A correlation in the Ising antiferromagnet on the Union Jack lattice

The infinite Union Jack lattice has sites A and B in each cell (x,y). The bonds are A–A(1,0), A–A(0,1), A–B, A–B(−1,0), A–B(0,−1), A–B(−1,−1) and their translates, where a bare letter means cell 0. Each site has a spin + or −, and δᵢⱼ is 1 for equal spins and 0 otherwise. The Boltzmann weight has a factor (2/3)^δᵢⱼ for each bond. Up to a shift of the energy's zero, that is H = −ΣJσᵢσⱼ with βJ = −0.203. Bound ⟨δᵢⱼ⟩ on sites A and B, averaged over the lattice's symmetries, in any periodic Gibbs state.

Bounds are rounded outwards (lower ones down, upper ones up), and the gaps between them come from the printed numbers.

Averaging over lattice symmetries and reversing all spins keeps a state Gibbs. In a Gibbs state any finite set of free sites has Boltzmann probabilities given its boundary (the Dobrushin–Lanford–Ruelle equations), but the boundary's distribution is unknown. So any quantity's average lies between its least and greatest conditional mean, and terms that average to zero by symmetry may be added to it first. The tables give these conditional means, with one boundary state for each distinct row of means, and in each ⟨X⟩ is the wanted average.

Let site 0 = A be free, with the boundary 1 = A(1,0), 2 = A(−1,0), 3 = A(0,1), 4 = A(0,−1), 5 = B, 6 = B(−1,0), 7 = B(0,−1), 8 = B(−1,−1). Take X = (δ₀₅ + δ₀₆ + δ₀₇ + δ₀₈)/4 and Y = (δ₁₅ + δ₁₇ + δ₂₆ + δ₂₈ + δ₃₅ + δ₃₆ + δ₄₇ + δ₄₈)/8. By symmetry ⟨X⟩ = ⟨Y⟩.
boundary | odds +:− | X | Y | X − (3/8)(X − Y) | X − (1/6)(X − Y)
++++++++ | 256:6561 | 0.03755 | 1 | 0.398 | 0.198
+++++++− | 64:729 | 0.290 | 3/4 | 0.463 | 0.367
++++++−− | 16:81 | 1/2 | 1/2 | 0.500 | 0.500
+++++−−− | 4:9 | 31/52 | 1/4 | 0.466 | 0.538
++++−−−− | 1:1 | 1/2 | 0 | 0.313 | 0.417
+++−++++ | 64:729 | 64/793 | 3/4 | 0.332 | 0.192
+++−+++− | 16:81 | 129/388 | 3/4 | 0.489 | 0.402
+++−++−− | 4:9 | 1/2 | 3/4 | 0.594 | 13/24
+++−+−++ | 16:81 | 129/388 | 1/2 | 0.395 | 0.360
+++−−−++ | 4:9 | 1/2 | 1/4 | 0.406 | 0.458
+++−−−−− | 9:4 | 4/13 | 1/4 | 119/416 | 0.298
++−−++++ | 16:81 | 16/97 | 1/2 | 0.291 | 0.221
++−−+++− | 4:9 | 21/52 | 1/2 | 0.440 | 0.420
+−+−+++− | 4:9 | 21/52 | 3/4 | 0.534 | 0.462
+−+−−+++ | 4:9 | 21/52 | 1/4 | 0.346 | 0.378
X − (3/8)(X − Y) is least at +++−−−−−, so ⟨X⟩ ≥ 119/416. X − (1/6)(X − Y) is greatest at +++−++−−, so ⟨X⟩ ≤ 13/24.

Let site 0 = B be free, with the boundary 1 = A, 2 = A(1,0), 3 = A(0,1), 4 = A(1,1). Take X = (δ₀₁ + δ₀₂ + δ₀₃ + δ₀₄)/4.
boundary | odds +:− | X
++++ | 16:81 | 16/97
+++− | 4:9 | 21/52
++−− | 1:1 | 1/2
X is least at ++++, so ⟨X⟩ ≥ 16/97. X is greatest at ++−−, so ⟨X⟩ ≤ 1/2.

Let sites 0 = B(−1,−1) and 1 = A be free, with the boundary 2 = A(−1,−1), 3 = A(0,−1), 4 = A(−1,0), 5 = A(1,0), 6 = A(0,1), 7 = B, 8 = B(−1,0), 9 = B(0,−1). Take X = δ₀₁, Y = (δ₀₃ + δ₀₄)/2, V = δ₁₂ and W = (δ₃₄ + δ₃₅ + δ₄₆ + δ₅₆)/4. By symmetry ⟨X⟩ = ⟨Y⟩ and ⟨V⟩ = ⟨W⟩.
boundary | odds ++:+−:−+:−− | X | Y | V | W | X + (2/7)(X − Y) + (1/10)(V − W) | X − (4/7)(X − Y) + (1/31)(V − W)
++++++++ | 1024:26244:5184:59049 | 0.657 | 0.298 | 0.068 | 1 | 0.666 | 0.422
+++++++− | 256:2916:1296:6561 | 0.6181 | 0.2876 | 0.1407 | 1 | 0.627 | 0.402
++++++−− | 64:324:324:729 | 0.5503 | 0.2693 | 0.2693 | 1 | 0.558 | 0.366
+++++−−− | 16:36:81:81 | 97/214 | 26/107 | 97/214 | 1 | 0.459 | 0.315
++++−+++ | 256:2916:1296:6561 | 0.6181 | 0.2876 | 0.1407 | 1/2 | 0.677 | 0.418
++++−++− | 64:324:324:729 | 0.5503 | 0.2693 | 0.2693 | 1/2 | 0.608 | 0.382
++++−+−− | 16:36:81:81 | 97/214 | 26/107 | 97/214 | 1/2 | 0.509 | 0.332
++++−−−− | 16:16:81:36 | 52/149 | 32/149 | 97/149 | 1/2 | 0.402 | 0.277
+++−−−−− | 144:64:729:144 | 288/1081 | 208/1081 | 873/1081 | 1/2 | 205/644 | 0.234
++−+++++ | 64:729:144:729 | 0.476 | 1/2 | 104/833 | 1/2 | 0.432 | 0.478
++−++++− | 16:81:36:81 | 97/214 | 1/2 | 26/107 | 1/2 | 0.414 | 0.472
++−+++−− | 4:9:9:9 | 13/31 | 1/2 | 13/31 | 1/2 | 0.388 | 0.463
++−++−−− | 4:4:9:4 | 8/21 | 1/2 | 13/21 | 1/2 | 0.359 | 0.453
++−+−−−− | 36:16:81:16 | 52/149 | 1/2 | 117/149 | 1/2 | 0.334 | 0.444
++−−++++ | 16:81:36:81 | 97/214 | 1/2 | 26/107 | 0 | 0.464 | 0.488
++−−+++− | 4:9:9:9 | 13/31 | 1/2 | 13/31 | 0 | 0.438 | 0.479
++−−++−− | 4:4:9:4 | 8/21 | 1/2 | 13/21 | 0 | 0.409 | 0.469
++−−+−−− | 36:16:81:16 | 52/149 | 1/2 | 117/149 | 0 | 0.384 | 0.461
++−−−−−− | 324:64:729:64 | 0.329 | 1/2 | 0.892 | 1/2 | 0.319 | 0.439
+−−+++++ | 16:81:16:36 | 52/149 | 52/149 | 32/149 | 1/2 | 0.320 | 0.340
+−−++++− | 4:9:4:4 | 8/21 | 8/21 | 8/21 | 1/2 | 0.369 | 0.377
+−−+++−− | 9:9:9:4 | 13/31 | 13/31 | 18/31 | 1/2 | 0.427 | 0.422
+−−++−−− | 81:36:81:16 | 97/214 | 97/214 | 81/107 | 1/2 | 0.479 | 0.462
+−−+−−−− | 729:144:729:64 | 0.476 | 0.476 | 729/833 | 1/2 | 0.514 | 0.4881
+−−−−+++ | 9:9:9:4 | 13/31 | 13/31 | 18/31 | 1 | 0.377 | 0.406
+−−−−++− | 81:36:81:16 | 97/214 | 97/214 | 81/107 | 1 | 0.429 | 0.445
+−−−−+−− | 729:144:729:64 | 0.476 | 0.476 | 729/833 | 1 | 0.464 | 0.472
+−−−−−−− | 6561:576:6561:256 | 0.489 | 0.489 | 0.940 | 1 | 0.483 | 0.487
X + (2/7)(X − Y) + (1/10)(V − W) is least at +++−−−−−, so ⟨X⟩ ≥ 205/644. X − (4/7)(X − Y) + (1/31)(V − W) is greatest at +−−+−−−−, so ⟨X⟩ ≤ 0.4881.

Using every such identity gives a linear program for the boundary states' probabilities. Each row below adds one set of free sites, which replaces any that it contains. Gaps are relative to |⟨δᵢⱼ⟩ − 1/2|, the distance from random states, which is 0.0707 at the last row's midpoint.
region added | unknowns | ⟨δᵢⱼ⟩ ≥ | ⟨δᵢⱼ⟩ ≤ | gap | time
each single site | 31 | 0.375 | 0.500 | 177% | 0.01 s
B(−1,−1), A | 72 | 0.409 | 0.450 | 58% | 0.02 s
A, A(0,1) | 632 | 0.421 | 0.438 | 24% | 0.2 s
B(−1,−1), A, B | 604 | 0.423 | 0.435 | 17% | 0.2 s
B(−1,−1), B(−1,0), A | 676 | 0.423 | 0.435 | 17% | 0.5 s
B(−1,−1), B(0,−1), B(−1,0), A | 632 | 0.423 | 0.435 | 17% | 0.4 s
B(−1,−1), B(0,−1), B(−1,0), A, B | 587 | 0.423 | 0.435 | 17% | 0.2 s
B(−1,−1), B(−1,0), A, B, B(−1,1), A(0,1) | 299 | 0.4267 | 0.4320 | 7.5% | 0.6 s
B(−1,−1), B(0,−1), B(−1,0), A, B, B(−1,1), A(0,1) | 512 | 0.4267 | 0.4320 | 7.5% | 4 s
B(−1,−1), B(0,−1), B(−1,0), A, B, B(−1,1), A(0,1), B(0,1) | 152 | 0.4267 | 0.4320 | 7.5% | 0.6 s

In row 2, the range is [0.266, 0.657] from one region and its own symmetries alone, the same with identities between single sites and [0.406, 0.454] with those between pairs. With the weight (2/3)^(δᵢⱼ) changed to w^(δᵢⱼ), row 2 gives [0.315, 0.440] at w = 1/3, [0.365, 0.437] at w = 1/2, [0.444, 0.465] at w = 4/5 and [0.466, 0.476] at w = 7/8.